Which occupied and virtual blocks of T1 and T2 matter: the π electrons of the molecule C=C1OC=C1Cl with its O–C4 bond stretched to 1.80 Å

The molecule C₄H₃ClO (SMILES C=C1OC=C1Cl, with its heavy atoms numbered from the left), with its O–C4 bond stretched from 1.40 to 1.80 Å. Bond lengths in Å: C1–C2 1.32; C4–C5 1.33. We keep 8 electrons in 6 localized RHF/6-31G* orbitals, and freeze the other 44. Filled in the mean field: 1 = p(O), 2 = p(Cl), 3 = π(C4–C5), 4 = π(C1–C2). Empty: 5 = π*(C4–C5), 6 = π*(C1–C2).

H = Σ h_pq E_pq + ½ Σ (pq|rs)(E_pq E_rs − δ_qr E_ps), where E_pq = a_p†a_q + b_p†b_q, and a and b annihilate up and down electrons. Our bounds are for this finite model, defined by these rounded integrals, with h_pq = h_qp, (pq|rs) = (qp|rs) = (rs|pq) and all others zero. Repulsion integrals under 8 were replaced by their mean field. All energies are in millihartree.
h11 = −2572, h22 = −2088, h33 = −2348, h44 = −2159, h55 = −2023, h66 = −1889, h12 = 12, h13 = −52, h14 = −95, h15 = 2, h16 = −49, h23 = −72, h24 = −10, h25 = 62, h34 = −89, h35 = 116, h36 = −9, h45 = 42, h46 = 247, h56 = −9
(11|11) = 740, (11|22) = 141, (11|33) = 257, (11|44) = 267, (11|55) = 255, (11|66) = 312, (22|22) = 520, (22|33) = 230, (22|44) = 162, (22|55) = 248, (22|66) = 163, (33|33) = 468, (33|44) = 222, (33|55) = 461, (33|66) = 237, (44|44) = 454, (44|55) = 230, (44|66) = 459, (55|55) = 481, (55|66) = 244, (66|66) = 494
(16|16) = 30, (25|25) = 16, (35|35) = 134, (36|36) = 9, (45|45) = 15, (46|46) = 130, (56|56) = 9
(11|14) = 16, (11|15) = −44, (11|16) = 95, (11|25) = −18, (11|35) = 17, (11|46) = −62, (11|56) = −20, (22|15) = 10, (22|23) = 10, (22|25) = 48, (22|34) = 10, (22|35) = −45, (22|36) = 10, (22|45) = −13, (22|46) = −14, (22|56) = −10, (33|15) = 15, (33|25) = −36, (33|34) = 8, (33|36) = 31, (33|45) = −39, (33|46) = −47, (33|56) = −9, (44|16) = −34, (44|25) = −11, (44|35) = −30, (44|36) = −30, (44|45) = 41, (55|15) = 17, (55|25) = −36, (55|34) = 10, (55|35) = −14, (55|36) = 31, (55|45) = −40, (55|46) = −45, (55|56) = −13, (66|16) = −32, (66|25) = −13, (66|35) = −30, (66|36) = −32, (66|45) = 40, (66|46) = −22, (66|56) = −8
(13|35) = 9, (14|46) = −23, (15|16) = −10, (15|35) = −8, (16|35) = 10, (23|35) = −21, (34|35) = −22, (34|46) = −18, (35|56) = 21, (36|45) = −10, (45|46) = 9, (46|56) = 25

We want the energy E of the lowest singlet to within 0.05, using only some blocks of the three-index conditions. A block takes each factor from one class of the mean field's orbitals: occupied (o), {1,2,3,4}; virtual (v), {5,6}. The variational 2-RDM (two-electron reduced density matrix) lower bound, or bootstrap, is a semidefinite program. Its unknowns are the one- and two-body moments (expectation values), and it minimizes ⟨H⟩ under conditions that the true state meets. The moments that it finds, the minimizer, need not be those of any state. They can be taken real, and averaged over spin rotations. We start with the sum rules ⟨N⟩ = 8, ⟨E_pq N⟩ = 8⟨E_pq⟩ and ⟨S²⟩ = 0, and with ⟨O†O⟩ ≥ 0 for every O that removes two electrons (the P condition), adds two (Q) or moves one (G). At each step we try further conditions, shortlist them, and from that list keep the cheapest that meets the target, or else the cheapest that gains at least half as much as the best. A new block can be a matrix of its own, or share one with other blocks, which adds the entries between them. If it joins the last matrix that we kept, we count only the rise in cost.

For orbital 1, say, α1 = a1†a1, β1 = b1†b1, α1′ = 1 − α1, n1 = E11, m1 = 2 − n1, S1 is its spin, and z1 and d1 project on zero and double occupation. A configuration lists the number of electrons in each orbital. The upper bound comes from a trial state, here the lowest singlet eigenvector, at −11089.457. Its main configurations, with their weights rounded down, are 222200 92.2%, 220220 3.5%, 222002 3.0%, 222011 0.21%, 221111 0.20%, 220022 0.11%. Numbers are computed in floating point unless they are called proved. Proved bounds are rounded outwards. Unproved energies and gains can be off by 1 in their last digit, as we round them so that they add up. Working uses the printed numbers, an expectation value given without working uses the unrounded moments, and a 0 may be a small number rounded.

Step 1. P, Q and G give −11090.917, which leaves a gap of 1.460. We show a few of the moments, rounded, in units of 10⁻⁴. We mostly pick ones that differ a lot from the trial state's, or that a test below depends on.
moment | meaning | trial state | minimizer
z4 | π(C1–C2) empty | 345 | 357
m3m4 | holes in π(C4–C5) times holes in π(C1–C2) | 79 | 280
m4n5 | holes in π(C1–C2) times electrons in π*(C4–C5) | 133 | 348
n5n6 | electrons in π*(C4–C5) times electrons in π*(C1–C2) | 105 | 324
E54² | a pair from π(C1–C2) to π*(C4–C5) | −271 | −699
E34E65 | electrons from π(C1–C2) to π(C4–C5) and from π*(C4–C5) to π*(C1–C2) | 304 | 390
E63E54 | electrons from π(C4–C5) to π*(C1–C2) and from π(C1–C2) to π*(C4–C5) | 823 | 1174
Against the trial state, the minimizer changes the terms of H that move no electrons by +2.00. Among the others, it saves most on moving two electrons from π(C4–C5) and π(C1–C2) to π*(C4–C5) and π*(C1–C2) (−0.70), then a pair from π(C1–C2) to π*(C4–C5) (−0.64), then a pair from π(C1–C2) to π*(C1–C2) (−0.55).
With K = n5 + n6 electrons excited, ⟨K(K − 1)⟩/⟨K⟩ would be 1 for double excitations alone. It is 1.06 in the trial state and 1.35 in the minimizer, whose excitations come in larger bunches.

To find the numbered tests, we scan thousands of simple three-index inequalities at the minimizer, and pick a few that it breaks, favouring short ones with a large estimated gain.

Erdahl's T2 condition is ⟨O†O + OO†⟩ ≥ 0 for any sum O of products of a creator followed by two annihilators. The three-body terms cancel.
(1) This tests the amplitude for moving two electrons from π(C1–C2) and π*(C4–C5) to π(C4–C5) and π*(C1–C2) with the T2 operators u = b4†a4a6 and v = b3†a4a5, writing (u,v) for ⟨u†v + vu†⟩.
(u,u) = ⟨α4β4′α6 + α4′β4α6′⟩ = ⟨½ m4 − z4 + ⅔ S4·S6⟩ = ½(746) − 357 + ⅔(3) = 18
(v,v) = ⟨β3′α4α5 + β3α4′α5′⟩ = ⟨½ m4 − ¼ m3m4 + ¼ m3n5 − ¼ m4n5 + ⅓ S3·S4 + ⅓ S3·S5 + ⅓ S4·S5⟩ = ½(746) − ¼(280) + ¼(1594) − ¼(348) + ⅓(−15) + ⅓(3) + ⅓(−9) = 607.5
(u,v) = ⟨−a6†b3†b4a5⟩ = ⟨−⅓ E34E65 − ⅙ E64E35⟩ = −⅓(390) − ⅙(54) = −139
For O = 5u + v, (O,O) = 25(18) + 607.5 + 10(−139) = −332.5, which is impossible. The trial state gives 219.

T1 is like T2, but for products of three annihilators.
(2) This tests the amplitude for moving two electrons from π(C1–C2) and π*(C4–C5) to π(C4–C5) and π*(C1–C2) with the T1 operators u = a4b5a6, v = b4a5a6 and w = a3a6b6.
(u,u) = ⟨α4β5α6 + α4′β5′α6′⟩ = ⟨½ m4 − ¼ m4n5 − ¼ m4n6 + ¼ n5n6 − ⅓ S4·S5 + ⅓ S4·S6 − ⅓ S5·S6⟩ = ½(746) − ¼(348) − ¼(1413) + ¼(324) − ⅓(−9) + ⅓(3) − ⅓(−24) = 25.75
(v,v) = ⟨β4α5α6 + β4′α5′α6′⟩ = ⟨½ m4 − ¼ m4n5 − ¼ m4n6 + ¼ n5n6 − ⅓ S4·S5 − ⅓ S4·S6 + ⅓ S5·S6⟩ = ½(746) − ¼(348) − ¼(1413) + ¼(324) − ⅓(−9) − ⅓(3) + ⅓(−24) = 7.75
(w,w) = ⟨α3α6β6 + α3′α6′β6′⟩ = ⟨½ m3 + d6 − ½ m3n6⟩ = ½(815) + 351 − ½(303) = 607
(u,v) = ⟨−a4†b5†b4a5⟩ = ⟨⅔ S4·S5⟩ = ⅔(−9) = −6
(u,w) = ⟨−a3†b6†b5a4⟩ = ⟨−⅓ E34E65 − ⅙ E64E35⟩ = −⅓(390) − ⅙(54) = −139
(v,w) = ⟨a3†b6†b4a5⟩ = ⟨⅙ E34E65 + ⅓ E64E35⟩ = ⅙(390) + ⅓(54) = 83
For O = 3u − 3v + w, (O,O) = 9(25.75) + 9(7.75) + 607 − 18(−6) + 6(−139) − 6(83) = −315.5, which is impossible. The trial state gives 227.

A condition's cost is its number of Lagrange multipliers: one for an equation or inequality, and r(r + 1)/2 for each spin block with r rows, which makes 2034 for P, Q and G. Its least eigenvalue is that of its matrix at the current minimizer, in the moments' units, with a row for each distinct product of operators. Its gain is the rise in the bound when we add it and solve again.
condition | cost | least eigenvalue | gain
T1 on ooo | 220 | 9270 | 0.000
T1 on oov | 606 | −39 | 0.522
T1 on ovv | 146 | −34 | 0.311
T1 on vvv | 3 | 9332 | 0.000
T2 on o†oo | 2380 | −1.1 | 0.002
T2 on o†ov | 2608 | −50 | 0.585
T2 on o†vv | 146 | 9271 | 0.000
T2 on v†oo | 606 | 9268 | 0.000
T2 on v†ov | 664 | −47 | 0.382
T2 on v†vv | 39 | −0.54 | 0.001
We keep T1 on ovv, and the gap falls to 1.149.

Step 2.
moment | meaning | trial state | minimizer
m3n6 | holes in π(C4–C5) times electrons in π*(C1–C2) | 98 | 204
m4n5 | holes in π(C1–C2) times electrons in π*(C4–C5) | 133 | 253
n5n6 | electrons in π*(C4–C5) times electrons in π*(C1–C2) | 105 | 231
E54² | a pair from π(C1–C2) to π*(C4–C5) | −271 | −601
E34E65 | electrons from π(C1–C2) to π(C4–C5) and from π*(C4–C5) to π*(C1–C2) | 304 | 418

(3) This tests the amplitude for moving two electrons from π(C1–C2) and π*(C4–C5) to π(C4–C5) and π*(C1–C2) with the T1 operators u = b3a4a6, v = a4b4a5 and w = a1b3a6.
(u,u) = ⟨β3α4α6 + β3′α4′α6′⟩ = ⟨½ n6 + ¼ m3m4 − ¼ m3n6 − ¼ m4n6 − ⅓ S3·S4 − ⅓ S3·S6 + ⅓ S4·S6⟩ = 28
(v,v) = ⟨α4β4α5 + α4′β4′α5′⟩ = ⟨½ n5 + z4 − ½ m4n5⟩ = 660
(w,w) = ⟨α1β3α6 + α1′β3′α6′⟩ = ⟨½ n6 + ¼ m1m3 − ¼ m1n6 − ¼ m3n6 − ⅓ S1·S3 + ⅓ S1·S6 − ⅓ S3·S6⟩ = 318
(u,v) = ⟨−a6†b3†b4a5⟩ = ⟨−⅓ E34E65 − ⅙ E64E35⟩ = −135
(u,w) = ⟨a4†a1β3′ − a4†a1α6⟩ = ⟨⅓ E41m3 − ⅙ E41n6 − ⅙ E43E31 + ⅙ E61E46⟩ = −38
(v,w) = 0
For O = 10u + 2v + w, (O,O) = 100(28) + 4(660) + 318 + 40(−135) + 20(−38) + 4(0) = −402, which is impossible. The trial state gives 895.

(4) This tests the amplitude for moving two electrons from π(C1–C2) and π*(C4–C5) to π(C4–C5) and π*(C1–C2) with the T2 operators u = b4†a4a6, v = b3†a4a5 and w = b4†a1a6.
(u,u) = ⟨α4β4′α6 + α4′β4α6′⟩ = ⟨½ m4 − z4 + ⅔ S4·S6⟩ = ½(747) − 353 + ⅔(5) ≈ 23.8
(v,v) = ⟨β3′α4α5 + β3α4′α5′⟩ = ⟨½ m4 − ¼ m3m4 + ¼ m3n5 − ¼ m4n5 + ⅓ S3·S4 + ⅓ S3·S5 + ⅓ S4·S5⟩ = ½(747) − ¼(179) + ¼(1592) − ¼(253) + ⅓(−18) + ⅓(4) + ⅓(−14) ≈ 654
(w,w) = ⟨α1β4′α6 + α1′β4α6′⟩ = ⟨½ m1 − ¼ m1m4 − ¼ m1n6 + ¼ m4n6 + ⅓ S1·S4 + ⅓ S1·S6 + ⅓ S4·S6⟩ = ½(37) − ¼(18) − ¼(55) + ¼(1401) + ⅓(−5) + ⅓(−3) + ⅓(5) = 349.5
(u,v) = ⟨−a6†b3†b4a5⟩ = ⟨−⅓ E34E65 − ⅙ E64E35⟩ = −⅓(418) − ⅙(−25) ≈ −135
(u,w) = ⟨−a4†a1 + a4†a1β4′ + a4†a1α6⟩ = ⟨−½ E41 + ½ m4E41 + ⅙ E41n6 − ⅙ E61E46⟩ = −½(76) + ½(73) + ⅙(159) − ⅙(−78) = 38
(v,w) = 0
For O = 11u + 2v − w, (O,O) = 121(23.8) + 4(654) + 349.5 + 44(−135) − 22(38) − 4(0) ≈ −931, which is impossible. The trial state gives 459.

From here on we list a block on its own only if its least eigenvalue is negative, and among the six lowest for single blocks. We try only a few shared matrices: up to five that add a block to the last matrix that we kept and, from step 3, up to two that pair new blocks of the other type, T1 or T2. Where there are more to choose from, we compare their least eigenvalues, and favour low ones. We solve with 12 conditions, and list 7.
condition | cost | least eigenvalue | gain
T1 on oov | 606 | −15 | 0.216
T2 on o†oo | 2380 | −1.2 | 0.001
T2 on o†ov | 2608 | −18 | 0.274
T2 on v†ov | 664 | −7.2 | 0.076
T1 on ovv and ooo in one matrix | 556 | −22 | 0.456
T1 on ovv and oov in one matrix | 1166 | −24 | 0.546
T1 on ovv and vvv in one matrix | 35 | −0.72 | 0.011
We keep T1 on ovv and ooo in one matrix, and the gap falls to 0.693.

Step 3.
moment | meaning | trial state | minimizer
d5 | π*(C4–C5) doubly occupied | 391 | 402
m4n5 | holes in π(C1–C2) times electrons in π*(C4–C5) | 133 | 196
n5n6 | electrons in π*(C4–C5) times electrons in π*(C1–C2) | 105 | 166
E54 | an electron from π(C1–C2) to π*(C4–C5) | 75 | 24
E54n5 | an electron from π(C1–C2) to π*(C4–C5), times electrons in π*(C4–C5) | −11 | 19

(5) This tests the amplitude for moving two electrons from π(C1–C2) and π*(C4–C5) to π(C4–C5) and π*(C1–C2) with the T2 operators u = b5†a5a6, v = b5†a4a6 and w = b3†a4a5.
(u,u) = ⟨α5β5′α6 + α5′β5α6′⟩ = ⟨½ n5 − d5 + ⅔ S5·S6⟩ = 7
(v,v) = ⟨α4β5′α6 + α4′β5α6′⟩ = ⟨½ n6 + ¼ m4n5 − ¼ m4n6 − ¼ n5n6 + ⅓ S4·S5 + ⅓ S4·S6 + ⅓ S5·S6⟩ = 16
(w,w) = ⟨β3′α4α5 + β3α4′α5′⟩ = ⟨½ m4 − ¼ m3m4 + ¼ m3n5 − ¼ m4n5 + ⅓ S3·S4 + ⅓ S3·S5 + ⅓ S4·S5⟩ = 679
(u,v) = ⟨−a5†a4β5 + a5†a4α6⟩ = ⟨−½ E54n5 + ⅙ E54n6 − ⅙ E64E56⟩ = −8
(u,w) = ⟨a6†b3†b5a4⟩ = ⟨⅙ E34E65 + ⅓ E64E35⟩ = 53
(v,w) = ⟨−a5†b5†b3a6⟩ = ⟨−½ E53E56⟩ = 28
For O = 10u + 5v − w, (O,O) = 100(7) + 25(16) + 679 + 100(−8) − 20(53) − 10(28) = −361, which is impossible. The trial state gives 695.

We solve with 12 conditions, and list 8.
condition | cost | least eigenvalue | gain
T1 on oov | 606 | −1.2 | 0.003
T2 on o†oo | 2380 | −0.36 | 0.001
T2 on o†ov | 2608 | −3.1 | 0.023
T2 on v†ov | 664 | −0.39 | 0.002
T1 on ovv, ooo and oov in one matrix | 1854 | −21 | 0.482
T1 on ovv, ooo and vvv in one matrix | 75 | −1.2 | 0.014
T2 on o†ov and v†ov in one matrix | 5832 | −14 | 0.340
T2 on o†oo and o†ov in one matrix | 9852 | −6.8 | 0.135
The last addition has cut the gain of T1 on oov from 0.216 to 0.003. We keep T1 on ovv, ooo and oov in one matrix, and the gap falls to 0.211.

Step 4. The unit is now 10⁻⁵.
moment | meaning | trial state | minimizer
m1m2 | holes in p(O) times holes in p(Cl) | 1 | 52
m1n5 | holes in p(O) times electrons in π*(C4–C5) | 180 | 272
m2n6 | holes in p(Cl) times electrons in π*(C1–C2) | 10 | 77
E52² | a pair from p(Cl) to π*(C4–C5) | −2314 | −2908
E61² | a pair from p(O) to π*(C1–C2) | −3903 | −4228
Against the trial state, the minimizer changes the terms of H that move no electrons by +0.465. Among the others, it saves most on moving a pair from p(O) to π*(C1–C2) (−0.098), then a pair from p(Cl) to π*(C4–C5) (−0.095), then two electrons from p(O) and π(C4–C5) to π*(C4–C5) and π*(C1–C2) (−0.089).

We solve with 10 conditions, and list 6.
condition | cost | least eigenvalue | gain
T2 on o†oo | 2380 | −6.6 | 0.003
T2 on o†ov | 2608 | −5.6 | 0.004
T2 on v†ov | 664 | −1.3 | 0.001
T1 on ovv, ooo, oov and vvv in one matrix | 139 | −16 | 0.027
T2 on o†ov and v†oo in one matrix | 5646 | −19 | 0.045
T2 on o†oo and o†ov in one matrix | 9852 | −15 | 0.036
We keep T1 on ovv, ooo, oov and vvv in one matrix, and the gap falls to 0.184.

Step 5.
moment | meaning | trial state | minimizer
m1m2 | holes in p(O) times holes in p(Cl) | 1 | 46
m1n5 | holes in p(O) times electrons in π*(C4–C5) | 180 | 248
m2n6 | holes in p(Cl) times electrons in π*(C1–C2) | 10 | 74
E52² | a pair from p(Cl) to π*(C4–C5) | −2314 | −2942
E61² | a pair from p(O) to π*(C1–C2) | −3903 | −4177

We solve with 8 conditions, and list 5.
condition | cost | least eigenvalue | gain
T2 on o†oo | 2380 | −4.5 | 0.003
T2 on o†ov | 2608 | −6.8 | 0.005
T2 on v†ov | 664 | −1.3 | 0.000
T2 on o†ov and v†oo in one matrix | 5646 | −16 | 0.040
T2 on o†oo and o†ov in one matrix | 9852 | −13 | 0.029
We keep T2 on o†ov and v†oo in one matrix, and the gap falls to 0.144.

Step 6.
moment | meaning | trial state | minimizer
m1n5 | holes in p(O) times electrons in π*(C4–C5) | 180 | 228
m2m4 | holes in p(Cl) times holes in π(C1–C2) | 8 | 32
m2n6 | holes in p(Cl) times electrons in π*(C1–C2) | 10 | 46
E53² | a pair from π(C4–C5) to π*(C4–C5) | −37609 | −37653
E61² | a pair from p(O) to π*(C1–C2) | −3903 | −4097

We solve with 8 conditions, and list 4.
condition | cost | least eigenvalue | gain
T2 on o†ov, v†oo and o†oo in one matrix | 9580 | −14 | 0.047
T2 on o†ov, v†oo and o†vv in one matrix | 1858 | −3.1 | 0.011
T2 on o†ov, v†oo and v†ov in one matrix | 4440 | −8.1 | 0.033
T2 on o†ov, v†oo and v†vv in one matrix | 895 | −5.5 | 0.009
We keep T2 on o†ov, v†oo and v†ov in one matrix, and the gap falls to 0.111.

Step 7.
moment | meaning | trial state | minimizer
m1 | holes in p(O) | 253 | 270
m1n5 | holes in p(O) times electrons in π*(C4–C5) | 180 | 216
m2n6 | holes in p(Cl) times electrons in π*(C1–C2) | 10 | 37
E53² | a pair from π(C4–C5) to π*(C4–C5) | −37609 | −37646
E63E54 | electrons from π(C4–C5) to π*(C1–C2) and from π(C1–C2) to π*(C4–C5) | 8227 | 8470
Against the trial state, the minimizer changes the terms of H that move no electrons by +0.323. Among the others, it saves most on moving a pair from π(C4–C5) to π*(C4–C5) (−0.049), then two electrons from π(C4–C5) and π(C1–C2) to π*(C4–C5) and π*(C1–C2) (−0.049), then two electrons from p(O) and π(C4–C5) to π*(C4–C5) and π*(C1–C2) (−0.048).

We solve with 6 conditions, and list 3.
condition | cost | least eigenvalue | gain
T2 on o†ov, v†oo, v†ov and o†oo in one matrix | 12012 | −10 | 0.052
T2 on o†ov, v†oo, v†ov and o†vv in one matrix | 2434 | −4.9 | 0.017
T2 on o†ov, v†oo, v†ov and v†vv in one matrix | 1183 | −7.9 | 0.015
We keep T2 on o†ov, v†oo, v†ov and o†oo in one matrix, and the gap falls to 0.059.

We stop here, at our limit of seven steps.

T2′ extends T2 by letting each of its two squares add its own single annihilators, on any of the same orbitals, to O.
These seven additions cost 24793, and fall short of the target. Leaving out each matrix in turn would lose 0.040 and 0.125. For comparison, P, Q and G would leave 0.184 with all of T1 at a cost of 2695, or 0.003 with all of T2′ at a cost of 30201.

For the conditions that we kept, the Lagrange multipliers write H as a constant plus terms with nonnegative expectation values (a sum-of-squares certificate, too long to print). Rounding them and the trial state, checking in exact arithmetic and rounding the result outwards proves −11089.517 ≤ E ≤ −11089.457.
Evaluating the certificate in the trial state shows where the remaining gap is, rounded so as to add up: 0.006 in Q, 0.006 in G, 0.019 in T1 on ovv, ooo, oov and vvv in one matrix and 0.028 in T2 on o†ov, v†oo, v†ov and o†oo in one matrix. The other condition has under 0.001.